A quantum dot of 14 unit cubes in three layers

Layer 1:
· · · · ·
· · · · ·
A B · · ·

Layer 2:
· · C D ·
E F G H I
J K L M ·

Layer 3:
· · · · ·
· N · · ·
· · · · ·

Layers are stacked along z, with x to the right and y up the page. Bound the lowest eigenvalue λ of the continuum −∇² in the union of A to N, with ψ = 0 on its surface. Is the seven-point finite-difference eigenvalue a bound here?

Bounds are rounded outwards (lower ones down, upper ones up). Gaps come from the printed bounds.

Enlarging the dot lowers λ, so the enclosing 5×3×3 box gives λ ≥ π²(1/25 + 1/9 + 1/9) ≥ 2.588. The ball of the same volume 14, with a radius just under 1.4952, lies lower too (Faber–Krahn), so λ ≥ π²/1.4952² ≥ 4.414. Along a wall-to-wall chord of length ℓ, the kinetic energy is at least π²/ℓ² per unit probability. Summed over the axis-parallel chords through a point, 1/ℓ² is 1/25 + 1/4 + 1/4 = 27/50 in F; 1/16 + 1/4 + 1/4 = 9/16 in J and K; 1/25 + 1/9 + 1 = 259/225 in G and H; 1/16 + 1/9 + 1 = 169/144 in L and M; 1/25 + 1/4 + 1 = 129/100 in E; 1/9 + 1/4 + 1 = 49/36 in C and D; and no less in A, B, I and N. So λ ≥ 27π²/50 ≥ 5.329.

A plane section, which costs at least its own lowest level (certified separately), can replace two of the chords. Each cube then pays for its section and for the chord normal to it.

normal | sections and their lower bounds | a cheapest cube | λ ≥
x | BFKN 8.58; AEJ 9.58; CGL, DHM 10.96; I 19.73 | F: 8.58 + π²/25 | 8.97
y | ABJKLM 4.69; EFGHIN 8.03; CD 12.33 | L: 4.69 + π²/9 | 5.78
z | CDEFGHIJKLM 2.42; AB 12.33; N 19.73 | F: 2.42 + π²/4 | 4.88

The inscribed 4×2×1 box EFGHJKLM gives λ ≤ 21π²/16 ≤ 12.96. A better trial state mixes the normalized ground states of four boxes, each extended by zero: u₁ on EFGHJKLM (4×2×1, level 12.96), u₂ on CDGHLM (2×3×1, level 13.44), u₃ on ABJK (2×1×2, level 14.81) and u₄ on FN (1×1×2, level 22.21). Where they overlap, (∫uᵢuⱼ, ∫∇uᵢ·∇uⱼ) is (0.486, 5.64) for u₁u₂; (0.216, 1.21) for u₁u₃; (0.208, 1.16) for u₁u₄. These are rounded to the safe side, and ψ = 10u₁ + 2u₂ + 5u₃ + u₄ has ∫ψ² ≥ 175.2 and ∫|∇ψ|² ≤ 2112.02, so λ ≤ 12.06.

Hersch's method gives each shared face its own number p, and adds p∫ψ² over that face to the energy on one side and −p∫ψ² on the other, which changes nothing in total. Each cube then separates into intervals with these Robin coefficients at their ends (∞ at walls), and λ is at least the lowest cube's level. The table gives each interval's two coefficients and its ground state, with rounded constants and coordinates measured within the cube, and adds up the exact levels, each rounded down.

cube | x ends: ground state | y | z | level ≥
A | (∞, −0.5): sin(1.17x) | (∞, ∞): sin(πy) | (∞, −1.4): sinh(1.14z) | 1.35 + 9.86 − 1.31 = 9.90
B | (0.5, ∞): sin(1.84(1−x)) | (∞, ∞): sin(πy) | (∞, −1.9): sinh(1.80z) | 3.37 + 9.86 − 3.24 = 9.99
C | (∞, 1.2): sin(2.09x) | (−2.1, ∞): sinh(2.03(1−y)) | (∞, ∞): sin(πz) | 4.37 − 4.12 + 9.86 = 10.11
D | (−1.2, ∞): sinh(0.790(1−x)) | (−0.7, ∞): sin(0.921(1−y)) | (∞, ∞): sin(πz) | −0.63 + 0.84 + 9.86 = 10.07
E | (∞, −1): x | (−1, ∞): (1−y) | (∞, ∞): sin(πz) | 9.86
F | (1, 1.2): cos(1.36x − 0.63) | (−0.3, ∞): sin(1.35(1−y)) | (∞, 3.1): sin(2.47z) | 1.84 + 1.82 + 6.09 = 9.75
G | (−1.2, 1.2): exp(−1.2x) | (0.1, 2.1): sin(1.15(1−y) + 0.50) | (∞, ∞): sin(πz) | −1.44 + 1.33 + 9.86 = 9.75
H | (−1.2, 3.1): sinh(1.07(1−x) + 0.36) | (0.5, 0.7): cos(1.04y − 0.45) | (∞, ∞): sin(πz) | −1.15 + 1.08 + 9.86 = 9.79
I | (−3.1, ∞): sinh(3.09(1−x)) | (∞, ∞): sin(πy) | (∞, ∞): sin(πz) | −9.54 + 9.86 + 9.86 = 10.18
J | (∞, −0.6): sin(1.05x) | (∞, 1): sin(2.03y) | (1.4, ∞): sin(2.15(1−z)) | 1.10 + 4.11 + 4.61 = 9.82
K | (0.6, 1.5): cos(1.29x − 0.43) | (∞, 0.3): sin(1.74y) | (1.9, ∞): sin(2.27(1−z)) | 1.67 + 3.03 + 5.14 = 9.84
L | (−1.5, 1.4): cosh(1.51(1−x) + 1.7) | (∞, −0.1): sin(1.50y) | (∞, ∞): sin(πz) | −2.27 + 2.26 + 9.86 = 9.85
M | (−1.4, ∞): sinh(1.14(1−x)) | (∞, −0.5): sin(1.17y) | (∞, ∞): sin(πz) | −1.31 + 1.35 + 9.86 = 9.90
N | (∞, ∞): sin(πx) | (∞, ∞): sin(πy) | (−3.1, ∞): sinh(3.09(1−z)) | 9.86 + 9.86 − 9.54 = 10.18

Hence λ ≥ 9.75, set by F and G, which beats the planes' 8.97. Subdividing tightens this. Each row below uses the optimal p on its grid for the lower bound, and Rayleigh–Ritz with piecewise triquadratic functions for the upper one. Graded parts grow as 1:3:5 from both ends.

parts per side | numbers p | functions | lower | upper | gap/upper | time
1 | 18 | 37 | 9.85 | 11.28 | 13% | 10 ms
2 equal | 240 | 555 | 10.26 | 11.09 | 7.5% | 50 ms
4 equal | 2304 | 5719 | 10.60 | 11.00 | 3.6% | 0.6 s
4 graded | 2304 | 5719 | 10.70 | 10.97 | 2.5% | 0.6 s
6 graded | 8208 | 20867 | 10.81 | 10.96 | 1.4% | 5.6 s

On a box, the seven-point Laplacian always underestimates λ. On this region it gives, in floating point:

spacing | inner points | eigenvalue | verdict
1/2 | 37 | 10.26 | too low
1/3 | 194 | 10.89 | inside the enclosure
1/4 | 555 | 11.02 | too high
1/6 | 2225 | 11.05 | too high
1/8 | 5719 | 11.04 | too high

It errs on both sides, so it is no bound of either kind.